A gap by homotopy, when a simple bound is too crude: 6 electrons in 5 orbitals of methanesulfenic acid with its C–S–O angle at 95°

Methanesulfenic acid (CH₄OS, SMILES CSO), with its C–S–O angle set to 95°. Bond lengths in Å: S–O 1.66; O–H7 0.96. We keep 6 electrons in 5 localized RHF/6-31G* orbitals, and freeze the other 28. Filled in the mean field: 1 = σ(O–H7), 2 = σ(S–O), 3 = p(S). Empty: 4 = σ*(S–O), 5 = σ*(O–H7).
H = Σ h_pq E_pq + ½ Σ (pq|rs) (E_pq E_rs − δ_qr E_ps), where E_pq = a†_p↑ a_q↑ + a†_p↓ a_q↓. It is defined by these rounded integrals, in millihartree, with h_pq = h_qp and (pq|rs) = (qp|rs) = (rs|pq). Any others are small, and are set to zero.
h11 = −3400, h22 = −3437, h33 = −2097, h44 = −2289, h55 = −2097, h12 = −298, h13 = −52, h14 = 68, h15 = −384, h23 = −22, h24 = 297, h25 = −23, h34 = −17, h35 = −10, h45 = 16
(11|11) = 851, (11|22) = 547, (11|33) = 256, (11|44) = 424, (11|55) = 711, (22|22) = 761, (22|33) = 370, (22|44) = 564, (22|55) = 473, (33|33) = 476, (33|44) = 396, (33|55) = 239, (44|44) = 505, (44|55) = 375, (55|55) = 677
(12|12) = 33, (13|13) = 2, (14|14) = 20, (15|15) = 180, (23|23) = 13, (24|24) = 144, (25|25) = 20, (34|34) = 23, (35|35) = 2, (45|45) = 14
(11|12) = 35, (11|13) = −11, (11|14) = 3, (11|15) = 96, (11|23) = 11, (11|24) = −154, (11|25) = 22, (11|34) = 7, (11|35) = 9, (11|45) = 10, (22|12) = 42, (22|13) = 10, (22|14) = −27, (22|15) = 132, (22|23) = 1, (22|24) = −123, (22|25) = −1, (22|34) = 1, (22|35) = 4, (22|45) = 12, (33|12) = 6, (33|13) = 5, (33|14) = −17, (33|15) = 21, (33|23) = −1, (33|24) = 64, (33|25) = −3, (33|35) = −8, (33|45) = 3, (44|12) = 18, (44|13) = 5, (44|14) = −17, (44|15) = 95, (44|23) = −1, (44|24) = −42, (44|25) = −5, (44|35) = −1, (44|45) = 14, (55|12) = 16, (55|13) = −10, (55|14) = 7, (55|15) = 19, (55|23) = 8, (55|24) = −126, (55|25) = 15, (55|34) = 6, (55|35) = 11, (55|45) = 12
(12|13) = 1, (12|14) = −21, (12|15) = 14, (12|23) = 7, (12|24) = −16, (12|25) = 19, (12|34) = 5, (12|35) = −1, (12|45) = −15, (13|14) = −2, (13|15) = 3, (13|23) = −1, (13|24) = 2, (13|25) = −1, (13|34) = −1, (14|15) = −1, (14|24) = −4, (14|25) = −14, (14|34) = 1, (14|35) = 1, (14|45) = 13, (15|23) = −4, (15|24) = −68, (15|25) = −10, (15|34) = −3, (15|35) = −5, (15|45) = 11, (23|25) = 5, (23|34) = 15, (23|35) = −1, (23|45) = −2, (24|25) = 1, (24|35) = −4, (24|45) = −7, (25|34) = 3, (25|45) = −14, (34|35) = −1, (34|45) = −1

The aim is a proved window on the lowest singlet level, starting from an operator below H whose levels can be written down. The exact low levels and their states were computed first, by diagonalization. No proof relies on them, but they were used to pose the problem, and help to choose where to start, which bounds to try or keep and when to stop. A ket such as |22ud0⟩ is the normalized, spin-adapted configuration with those occupations n1, n2, …, where u and d are single electrons that raise and lower the running spin by ½ (Condon–Shortley phases, creators in orbital order). Numbers are shown rounded, so 0.00 need not be exactly zero, and bounds are rounded outwards. Any number whose inputs aren't all shown comes from unrounded values, and a list of the lowest or largest may stop within a tie.

Setting up
E₁ ≤ E₂ ≤ … are the levels of H on the 50 singlet configurations of 6 electrons.
Measure energies from ⟨22200|H|22200⟩ = 2h11 + 2h22 + 2h33 + (11|11) + (22|22) + (33|33) + 4(11|22) + 4(11|33) + 4(22|33) − 2(12|12) − 2(13|13) − 2(23|23) = −2·3400 − 2·3437 − 2·2097 + 851 + 761 + 476 + 4·547 + 4·256 + 4·370 − 2·33 − 2·2 − 2·13 = −11184. The mean field of |22200⟩, F_pq = h_pq + Σ_r n_r [(pq|rr) − ½(pr|rq)], has F11 = −978, F22 = −888, F33 = −384, F44 = 292, F55 = 547, F12 = −208, F13 = −45 and F45 = 67, with the rest at most 1 in size.
The lowest diagonal energies:
  |22200⟩ at 0
  ⟨22ud0|H|22ud0⟩ = F44 − F33 − (33|44) + 2(34|34) = 292 + 384 − 396 + 2·23 = 326 (p(S) → σ*(S–O))
  ⟨22u0d|H|22u0d⟩ = F55 − F33 − (33|55) + 2(35|35) = 547 + 384 − 239 + 2·2 = 696 (p(S) → σ*(O–H7))
  |22020⟩ at 795, |u22d0⟩ at 886

A trial state for E₁
Let ψ be the normalized lowest state in a trial space of selected configurations, with the mean μ (an upper bound), the residual r = (H − μ)ψ and the variance σ² = |r|². Select |22200⟩. Then μ = 0.0 and σ² = 70400. Adding a configuration f, with residual r and Δ = H_ff − μ, should lower μ by the second-order gain √(Δ²/4 + r²) − Δ/2 ≈ r²/Δ. Each addition cancels its share of σ², but brings new residuals.
Candidates to add:
  |20220⟩ (σ(S–O)² → σ*(S–O)²): r = 144, Δ = 1658, gain 12, share 29%
  |uu2dd⟩ (σ(O–H7) σ(S–O) → σ*(S–O) σ*(O–H7)): r = −93.5, Δ = 1954, gain 4.5, share 12%
  |ud2ud⟩: r = 82, Δ = 1684, gain 4.0, share 10%
  |02202⟩ (σ(O–H7)² → σ*(O–H7)²): r = 180, Δ = 2094, gain 15, share 46%
Add |20220⟩, |ud2ud⟩ and |02202⟩, the best three of these for μ. Then μ = −30.86 and σ² = 8660. Choosing by gain gives μ = −30.3, σ² = 9540. If the first level is E and the second is at least β > μ, then ⟨(H − E)(H − β)⟩ ≥ 0 gives Temple's bound E ≥ μ − σ²/(β − μ), whose last term is the loss.

Dropping every square
For any occupations ν, put ρ_pp = n_p − ν_p and, for p < q, ρ_pq = E_pq + E_qp. With a and b running over these pairs, H = c + Σ u_a ρ_a + W, where W = ½ Σ (a|b) ρ_a ρ_b and u_pq = h_pq + Σ_r [ν_r (pq|rr) − ½(pr|rq)]. Any part of W with a positive definite matrix is a sum of squares and can be dropped, as in Onsager's argument.
Take ν from |22200⟩, so that u_pq = F_pq + ½ Σ_r (ν_r − 1)(pr|rq):
  u11 = −978 + ½(851 + 33 + 2 − 20 − 180) = −635
  u22 = −888 + ½(33 + 761 + 13 − 144 − 20) = −566.5
  u33 = −384 + ½(2 + 13 + 476 − 23 − 2) = −151
  u44 = 292 + ½(20 + 144 + 23 − 505 − 14) = 126
  u55 = 547 + ½(180 + 20 + 2 − 14 − 677) = 302.5
  u12 = −208 + ½(35 + 42 − 1 + 4 + 10) = −163
  u15 = −1 + ½(96 + 19 − 13 − 19) = 40.5
  u24 = 0 + ½(−21 − 123 + 15 + 42 + 14) = −36.5
  u13 = −42.5, u14 = −4, u23 = −0.5, u25 = 3, u35 = −5, u45 = 53.5
There W has the mean ½ Σ (pq|pq)⟨ρ_pq²⟩ = 20 + 180 + 144 + 20 + 23 + 2 = 389, so c = −389. The matrix (a|b) is positive definite, by an exact check, so W ≥ 0. That leaves the one-electron operator 2316 + Σ u_pq E_pq. Rotating the orbitals to diagonalize u turns its diagonal into −771.0, −438.3, −147.0, 113.0 and 319.3. The lowest fillings in this sector:
  22200, one singlet: 2316 − 2·771.0 − 2·438.3 − 2·147.0 = −396.6
  22110, one singlet: −396.6 + 147.0 + 113.0 = −136.6
  22101, one singlet: −396.6 + 147.0 + 319.3 = 69.7
  22020, one singlet: −396.6 + 2·147.0 + 2·113.0 = 123.4
  21210, one singlet: −396.56 + 438.33 + 113.0 = 154.8
So E₁ ≥ −397, E₂ ≥ −137, E₃ ≥ 69 and E₄ ≥ 123. With β = −137, which isn't above μ, there's no bound yet.

Putting the squares back gradually
Call that one-electron operator B. As V = H − B ≥ 0, every level of H(s) = B + sV rises with s. So start from a level of B that is high enough, and raise s, so that the level below rises towards it. A lower bound on that level there holds for all larger s, which leaves one level fewer to follow (Goerisch's and Plum's homotopy).
The eigenvalues θ₁ ≤ θ₂ ≤ … of H in a trial space of selected configurations (Ritz values) bound the levels from above. Their unit vectors φ_k, with the largest coefficient positive, have residuals r_k = (H − θ_k)φ_k outside that space. Lehmann's bound is Temple's for m states at once. If level m + 1 is at least β > θ_m, then levels 1 to m are at least the eigenvalues, in order, of the matrix L_kl = θ_k δ_kl − r_k·r_l/√((β − θ_k)(β − θ_l)). For every s, select the 44 configurations with at most three electrons moved from |22200⟩. Each bound is L's top eigenvalue. At each stage, scan all the remaining s up to 1, in steps of 0.02, and take the one with the highest bound plus 15s, which favours long steps. The rows show that s, up to two others near it and the one nearest the estimate. The homotopy was run from each of B's levels 3 to 8, in each of two trial spaces. The run below was picked, among those of at most four stages that raise s at least twice, for a wide gap at a low cost. A run with more stages reached β = 98 (computed).
At s = 0, θ₃ = 70 belongs to 0.95|22u0d⟩ + 0.27|22ud0⟩ + …, in which ⟨V⟩ = 600. So it should reach β = 123 near s = 53/600 = 0.09. From the scan:
  s = 0.02: θ₃ = 81.6, L33 = 81.6 − 0.0149/41.4 = 81.6, level 3 ≥ 81
  s = 0.08: θ₃ = 117.2, L33 = 117.15 − 1.65/5.85 = 116.9, level 3 ≥ 116
  s = 0.12: θ₃ = 140.5, too far
Take s = 0.08, so E₃ ≥ 116.
At s = 0.08, θ₂ = −102 belongs to 0.96|22ud0⟩ − 0.25|22u0d⟩ + …, in which ⟨V⟩ = 431. So it should reach β = 116 near s = 0.08 + 218/431 = 0.59. From the scan:
  s = 0.52: θ₂ = 80.5, L22 = 80.5 − 253/35.5 = 73.4, level 2 ≥ 73
  s = 0.56: θ₂ = 96.5, L22 = 96.5 − 308/19.5 = 80.7, level 2 ≥ 80
  s = 0.58: θ₂ = 104.4, L22 = 104.4 − 339/11.6 = 75.2, level 2 ≥ 75
  s = 0.6: θ₂ = 112.3, L22 = 112.32 − 371/3.68 = 11.5, level 2 ≥ 11
Take s = 0.56, so E₂ ≥ 80.

Closing the window on E₁
With β = 80, E₁ ≥ −30.86 − 8660/111 = −109. From here, aim for a window of at most 2 on E₁.

Improving the trial state for E₁
The largest |r| are 62 on |uu2dd⟩, 34 on |ud202⟩ and 31 on |00222⟩. Totals above each cut:
  above 20: five configurations, gain 3.7, share 83%
  above 10: 11 configurations, gain 4.3, share 96%
  above 5: 16 configurations, gain 4.5, share 99%
  above 1: 26 configurations, gain 4.6, share 99.96%
This step's goal is to bring the window on E₁ below 1.8. Of the cuts on |r| that were tried (50, 30, 20, 10 and 5), take the highest that meets the goal. Add all above 5, and then any whose new residuals are above it, which takes the trial space from four to 22 configurations. Then μ = −35.61 and σ² = 75.8. So E₁ ≥ −35.61 − 75.8/116 = −36.27.

Result
So E₁ lies in [−36.27, −35.61], a window of 0.66. Diagonalization gives E₁ = −35.670 and E₂ = 265 (computed).

A second case: 6 electrons in 5 orbitals of methanesulfenic acid with its C–S–O angle at 155°

Methanesulfenic acid (CH₄OS, SMILES CSO), with its C–S–O angle set to 155°. Bond lengths in Å: S–O 1.66; O–H7 0.96. We keep 6 electrons in 5 localized RHF/6-31G* orbitals, and freeze the other 28. Filled in the mean field: 1 = σ(O–H7), 2 = σ(S–O), 3 = p(S). Empty: 4 = σ*(S–O), 5 = σ*(O–H7).
Now H has these integrals:
h11 = −3424, h22 = −3320, h33 = −2085, h44 = −2312, h55 = −2085, h12 = −278, h13 = −47, h14 = 81, h15 = −375, h23 = −20, h24 = 290, h25 = −9, h34 = −17, h35 = −9, h45 = 15
(11|11) = 861, (11|22) = 539, (11|33) = 257, (11|44) = 446, (11|55) = 711, (22|22) = 716, (22|33) = 369, (22|44) = 573, (22|55) = 461, (33|33) = 476, (33|44) = 395, (33|55) = 240, (44|44) = 526, (44|55) = 390, (55|55) = 674
(12|12) = 34, (13|13) = 2, (14|14) = 22, (15|15) = 177, (23|23) = 14, (24|24) = 154, (25|25) = 19, (34|34) = 23, (35|35) = 2, (45|45) = 15
(11|12) = 24, (11|13) = −12, (11|14) = −5, (11|15) = 99, (11|23) = 12, (11|24) = −162, (11|25) = 19, (11|34) = 7, (11|35) = 9, (11|45) = 14, (22|12) = 47, (22|13) = 9, (22|14) = −31, (22|15) = 125, (22|24) = −110, (22|25) = −6, (22|34) = 1, (22|35) = 3, (22|45) = 15, (33|12) = 10, (33|13) = 5, (33|14) = −15, (33|15) = 21, (33|23) = −2, (33|24) = 68, (33|25) = −4, (33|35) = −8, (33|45) = 3, (44|12) = 25, (44|13) = 5, (44|14) = −19, (44|15) = 101, (44|23) = −1, (44|24) = −49, (44|25) = −9, (44|35) = −1, (44|45) = 16, (55|12) = 5, (55|13) = −11, (55|14) = 3, (55|15) = 17, (55|23) = 8, (55|24) = −129, (55|25) = 14, (55|34) = 6, (55|35) = 11, (55|45) = 17
(12|13) = 2, (12|14) = −24, (12|15) = 16, (12|23) = 6, (12|24) = −14, (12|25) = 17, (12|34) = 5, (12|35) = −1, (12|45) = −15, (13|14) = −2, (13|15) = 3, (13|23) = −1, (13|24) = 3, (13|25) = −1, (13|34) = −1, (14|15) = −4, (14|24) = 1, (14|25) = −14, (14|35) = 1, (14|45) = 14, (15|23) = −4, (15|24) = −70, (15|25) = −16, (15|34) = −3, (15|35) = −6, (15|45) = 12, (23|25) = 5, (23|34) = 16, (23|35) = −1, (23|45) = −2, (24|25) = 4, (24|35) = −4, (24|45) = −10, (25|34) = 3, (25|35) = 1, (25|45) = −15, (34|35) = −1, (34|45) = −1

The aim is a proved window on the lowest singlet level, starting from an operator below H whose levels can be written down. Again the exact levels and states were used to pose the problem, and help to choose where to start, which bounds to try or keep and when to stop.

Setting up
E₁ ≤ E₂ ≤ … are the levels of H on the 50 singlet configurations of 6 electrons.
Measure energies from ⟨22200|H|22200⟩ = 2h11 + 2h22 + 2h33 + (11|11) + (22|22) + (33|33) + 4(11|22) + 4(11|33) + 4(22|33) − 2(12|12) − 2(13|13) − 2(23|23) = −2·3424 − 2·3320 − 2·2085 + 861 + 716 + 476 + 4·539 + 4·257 + 4·369 − 2·34 − 2·2 − 2·14 = −11045. The mean field of |22200⟩ has F11 = −1007, F22 = −836, F33 = −373, F44 = 317, F55 = 541, F12 = −186, F13 = −42 and F45 = 80, with the rest at most 1 in size.
The lowest diagonal energies:
  |22200⟩ at 0
  ⟨22ud0|H|22ud0⟩ = F44 − F33 − (33|44) + 2(34|34) = 317 + 373 − 395 + 2·23 = 341 (p(S) → σ*(S–O))
  ⟨22u0d|H|22u0d⟩ = F55 − F33 − (33|55) + 2(35|35) = 541 + 373 − 240 + 2·2 = 678 (p(S) → σ*(O–H7))
  |22020⟩ at 848, |2u2d0⟩ at 888

A trial state for E₁
Select |22200⟩. Then μ = 0.0 and σ² = 73700.
Candidates to add:
  |20220⟩ (σ(S–O)² → σ*(S–O)²): r = 154, Δ = 1564, gain 15, share 32%
  |uu2dd⟩ (σ(O–H7) σ(S–O) → σ*(S–O) σ*(O–H7)): r = −97, Δ = 1948, gain 4.8, share 13%
  |ud2ud⟩: r = 84, Δ = 1674, gain 4.2, share 10%
  |02202⟩ (σ(O–H7)² → σ*(O–H7)²): r = 177, Δ = 2141, gain 15, share 42.5%
Add |20220⟩, |ud2ud⟩ and |02202⟩, the best three of these for μ. Then μ = −32.7 and σ² = 8940. Choosing by gain gives μ = −32.2, σ² = 9870.

Dropping every square
Take ν from |22200⟩, so that u_pq = F_pq + ½ Σ_r (ν_r − 1)(pr|rq):
  u11 = −1007 + ½(861 + 34 + 2 − 22 − 177) = −658
  u22 = −836 + ½(34 + 716 + 14 − 154 − 19) = −540.5
  u33 = −373 + ½(2 + 14 + 476 − 23 − 2) = −139.5
  u44 = 317 + ½(22 + 154 + 23 − 526 − 15) = 146
  u55 = 541 + ½(177 + 19 + 2 − 15 − 674) = 295.5
  u12 = −186 + ½(24 + 47 − 1 − 1 + 16) = −143.5
  u15 = −1 + ½(99 + 17 − 14 − 17) = 41.5
  u24 = 0 + ½(−24 − 110 + 16 + 49 + 15) = −27
  u13 = −39.5, u14 = −7.5, u23 = −0.5, u25 = 2.5, u35 = −6, u45 = 63
There W has the mean ½ Σ (pq|pq)⟨ρ_pq²⟩ = 22 + 177 + 154 + 19 + 23 + 2 = 397, so c = −397. The rounded matrix (a|b) is positive definite, by an exact check, once 0.5 is added to each (pq|pq) with p < q. As ρ_pq² ≤ 4, this shows that W ≥ −½·0.5·4·10 = −10. That leaves the one-electron operator 2269 + Σ u_pq E_pq. Rotating the orbitals to diagonalize u turns its diagonal into −757.9, −446.7, −136.4, 124.4 and 320.2. The lowest fillings in this sector:
  22200, one singlet: 2269 − 2·757.9 − 2·446.72 − 2·136.42 = −413.1
  22110, one singlet: −413.1 + 136.4 + 124.4 = −152.3
  22101, one singlet: −413.1 + 136.4 + 320.2 = 43.5
  22020, one singlet: −413.1 + 2·136.4 + 2·124.4 = 108.5
  21210, one singlet: −413.1 + 446.7 + 124.4 = 158.0
  22011, one singlet: −413.1 + 2·136.4 + 124.4 + 320.2 = 304.3
  21201, one singlet: −413.1 + 446.7 + 320.2 = 353.8
So E₁ ≥ −414, E₂ ≥ −153, E₅ ≥ 158 and E₆ ≥ 304. With β = −153, which isn't above μ, there's no bound yet.

Putting the squares back gradually
For every s, select the 44 configurations with at most three electrons moved from |22200⟩. The homotopy was run from each of B's levels 3 to 8, in each of two trial spaces. The run below was picked, among those of at most four stages that raise s at least twice, for a wide gap at a low cost.
At s = 0, θ₅ = 158 belongs to 0.78|2u2d0⟩ − 0.52|u22d0⟩ + …, in which ⟨V⟩ = 535. So it should reach β = 304 near s = 146/535 = 0.27. From the scan:
  s = 0.14: θ₅ = 231.8, L55 = 231.85 − 3.76/72.15 = 231.8, level 5 ≥ 231
  s = 0.2: θ₅ = 263.1, L55 = 263.07 − 25.7/40.9 = 262.4, level 5 ≥ 262
  s = 0.26: θ₅ = 294.7, L55 = 294.68 − 200.6/9.32 = 273.2, the other entries lift the top eigenvalue to 291.4, level 5 ≥ 291
  s = 0.28: θ₅ = 305.6, too far
Take s = 0.26, so E₅ ≥ 291.
At s = 0.26, θ₄ = 282 belongs to 0.84|22020⟩ − 0.35|220ud⟩ + …, in which ⟨V⟩ = 626. So it should reach β = 291 near s = 0.26 + 9/626 = 0.27. From the scan:
  s = 0.26: θ₄ = 282.2, L44 = 282.22 − 1207/8.78 = 144.7, the other entries lift the top eigenvalue to 198.9, level 4 ≥ 198
  s = 0.28: θ₄ = 294.6, too far
Take s = 0.26, so E₄ ≥ 198. There θ₃ = 199.2 leaves no room for another step, but the same matrix gives E₃ ≥ 144.
At s = 0.26, θ₂ = −34 belongs to 0.95|22ud0⟩ − 0.29|22u0d⟩ + …, in which ⟨V⟩ = 441. So it should reach β = 144 near s = 0.26 + 178/441 = 0.66. From the scan:
  s = 0.54: θ₂ = 86.0, L22 = 86.0 − 288/58.0 = 81.0, level 2 ≥ 81
  s = 0.62: θ₂ = 119.3, L22 = 119.3 − 430/24.7 = 101.9, level 2 ≥ 101
  s = 0.64: θ₂ = 127.6, L22 = 127.6 − 471/16.4 = 98.9, level 2 ≥ 98
  s = 0.66: θ₂ = 135.8, L22 = 135.8 − 516/8.20 = 72.9, level 2 ≥ 72
Take s = 0.62, so E₂ ≥ 101.

Closing the window on E₁
With β = 101, E₁ ≥ −32.7 − 8940/134 = −100. From here, aim for a window of at most 5 on E₁.

Improving the trial state for E₁
The largest |r| are 64 on |uu2dd⟩, 39 on |ud202⟩ and 33 on |00222⟩. Totals above each cut:
  above 20: four configurations, gain 3.6, share 80%
  above 10: nine configurations, gain 4.2, share 94%
  above 5: 17 configurations, gain 4.6, share 99.3%
  above 1: 28 configurations, gain 4.6, share 99.97%
This step's goal is to bring the window on E₁ below 4.6. Of the cuts on |r| that were tried (50, 30, 20, 10 and 5), take the highest that meets the goal. Add all above 10, and then any whose new residuals are above it, which takes the trial space from four to 14 configurations. Then μ = −37.27 and σ² = 535. So E₁ ≥ −37.27 − 535/138 = −41.15.

Result
So E₁ lies in [−41.15, −37.27], a window of 3.88. Diagonalization gives E₁ = −37.612 and E₂ = 271 (computed).